Contact forces on a line: energy bounds for AAABC with masses 1 : 1 : 4

Particles on a continuous line, at zero total momentum, have H = Σpᵢ²/2mᵢ − Σgᵢⱼ δ(xᵢ − xⱼ), with ħ = 1, masses m_A = 1, m_B = 1 and m_C = 4, and couplings g_AA = 1, g_AB = 2, g_AC = 0 and g_BC = 1. Like particles are bosons. Bound the bottom E of the spectrum of AAABC, and test its stability.

Bounds given as decimals are rounded outwards (lower ones down, upper ones up), and decimal values of ε down. Percentages come from the printed numbers.

Pairs. If the kinetic energy is shared out as Σaᵢⱼpᵢⱼ², with pᵢⱼ conjugate to xᵢ − xⱼ, each attractive pair contributes at least −g²/4a. With μ the reduced mass, the naive a = 1/(8μ) drops the pairs' overall motion, and Hall and Post's a = (mᵢ + mⱼ)/(2μΣm) does not. Their optimized version also mixes spectators' momenta into each pᵢⱼ (particles are numbered alphabetically). Percentages are gaps to the best upper bound, relative to its size.
The attractive pairs AA, AB and BC get a = (1/4, 1/4, 5/32) and E ≥ 3 × (−1) + 3 × (−4) − 8/5 = −83/5 (157%), or a = (1/4, 1/4, 25/64) and E ≥ 3 × (−1) + 3 × (−4) − 16/25 = −391/25 (143%). With p₁₂ = (p₁ − p₂)/2, p₁₄ = (p₁ − p₄)/2 − (13/106)(p₂ + p₃) − (7/53)p₅ and p₄₅ = (p₄ − p₅)/2 + (6/25)(p₁ + p₂ + p₃), the shares can be a = (0.3435, 0.6251, 0.3709), rounded down, and E ≥ −7.657 (19%).

Orderings. Cut space into the orderings of the particles, and split each contact's g into shares y and y′ for the two orderings that meet there. In one ordering, give the particles numbers u that step up by y from left to right. Completing the squares |∂ᵢΨ + 2mᵢuᵢΨ|², with Σmu shifted to 0, absorbs those shares and leaves the energy ε = −2[Σmu² − (Σmu)²/Σm], so E ≥ min ε. One choice is y = g/2. Another is Barta's, 2mᵢuᵢ = −∂ᵢ ln ψ for ψ = exp(−Σκᵢⱼ|xᵢ − xⱼ|) with κ = μg, and then ε is ψ's local energy. Mirror images are counted together.
Here κ = 1/2 (AA), 1 (AB), 0 (AC) and 4/5 (BC).
ordering | ε for y = g/2 | 2mu from ψ | its ε
AAABC | −239/16 | −2, −1, 0, 11/5, 4/5 | −5
AAACB | −11/4 | −2, −1, 0, −4/5, 19/5 | −49/5
AABAC | −239/16 | −2, −1, 1/5, 2, 4/5 | −23/5
AABCA | −9 | −2, −1, 1/5, 4/5, 2 | −23/5
AACAB | −39/16 | −2, −1, −4/5, 0, 19/5 | −49/5
AACBA | −79/16 | −2, −1, −4/5, 9/5, 2 | −31/5
ABAAC | −199/16 | −2, −9/5, 1, 2, 4/5 | −31/5
ABACA | −31/4 | −2, −9/5, 1, 4/5, 2 | −31/5
ACAAB | −4 | −2, −4/5, −1, 0, 19/5 | −49/5
BAAAC | −119/16 | −19/5, 0, 1, 2, 4/5 | −49/5
Halving is limited by AAABC, where u = (0, 1/2, 1, 2, 5/2) and E ≥ −2[121/4 − (27/2)²/8] = −239/16 (132%). Barta's choice is limited by AAACB, and gives E ≥ −49/5 (52%).

Best shares. Maximizing min ε, with y + y′ ≥ g at each contact, is a convex problem, whose solution is rounded here. The last column compares its multipliers with the orderings' probabilities in the best one-term trial state, each rounded so that they add up to 1.
ordering | y | ε | probability
AAABC | 0.5, 0.5, 1.12, −0.57 | −6.601 | 0.109 / 0.146
AAACB | 0.5, 0.5, −0.14, 1.57 | −6.648 | 0.094 / 0.062
AABAC | 0.5, 0.89, 0.88, −0.85 | −6.595 | 0.132 / 0.159
AABCA | 0.5, 0.76, 0.17, 0.85 | −6.617 | 0.094 / 0.101
AACAB | 0.5, 0.29, 0.14, 1.48 | −6.589 | 0.074 / 0.057
AACBA | 0.5, 0.37, 0.83, 0.52 | −6.590 | 0.092 / 0.085
ABAAC | 0.62, 1.11, 0.5, −0.77 | −6.610 | 0.130 / 0.143
ABACA | 0.54, 1.24, −0.37, 0.77 | −6.625 | 0.091 / 0.091
ACAAB | 0.7, −0.29, 0.5, 1.46 | −6.617 | 0.074 / 0.061
BAAAC | 1.38, 0.5, 0.5, −0.7 | −6.594 | 0.110 / 0.095
So E ≥ −6.648, and with six decimals in y, E ≥ −6.608 (2.5%, 0.1 s).

Upper bounds. The state exp(−Σ c × gap between neighbours) is continuous if each rate c depends only on the two groups that the gap separates, and an ordering then has weight Π1/c, as does its mirror image.
Barta's ψ has c = 2 (A|AABC), 19/5 (B|AAAC), 4/5 (C|AAAB), 3 (AA|ABC), 19/5 (AB|AAC), 14/5 (AC|AAB) and 3 (BC|AAA), and the weighted mean of its ε gives E ≤ −31/5. Rates (2.2, 3.3, 1.4, 3.4, 3.8, 3.2, 3.5) give −6.415, and a sum of six such terms gives −6.449 (2.2 s).

Result. The same method bounds the fragments, whose energies are the break-up thresholds. For the whole cluster, −6.608 ≤ E ≤ −6.449. The thresholds obey E(AAAB) ≥ −5.860, E(AABC) ≥ −3.533, E(AAB) + E(AC) ≥ −2.873 and E(ABC) + E(AA) ≥ −1.801, and the rest are no lower than the last, so AAABC is stable by at least 0.58.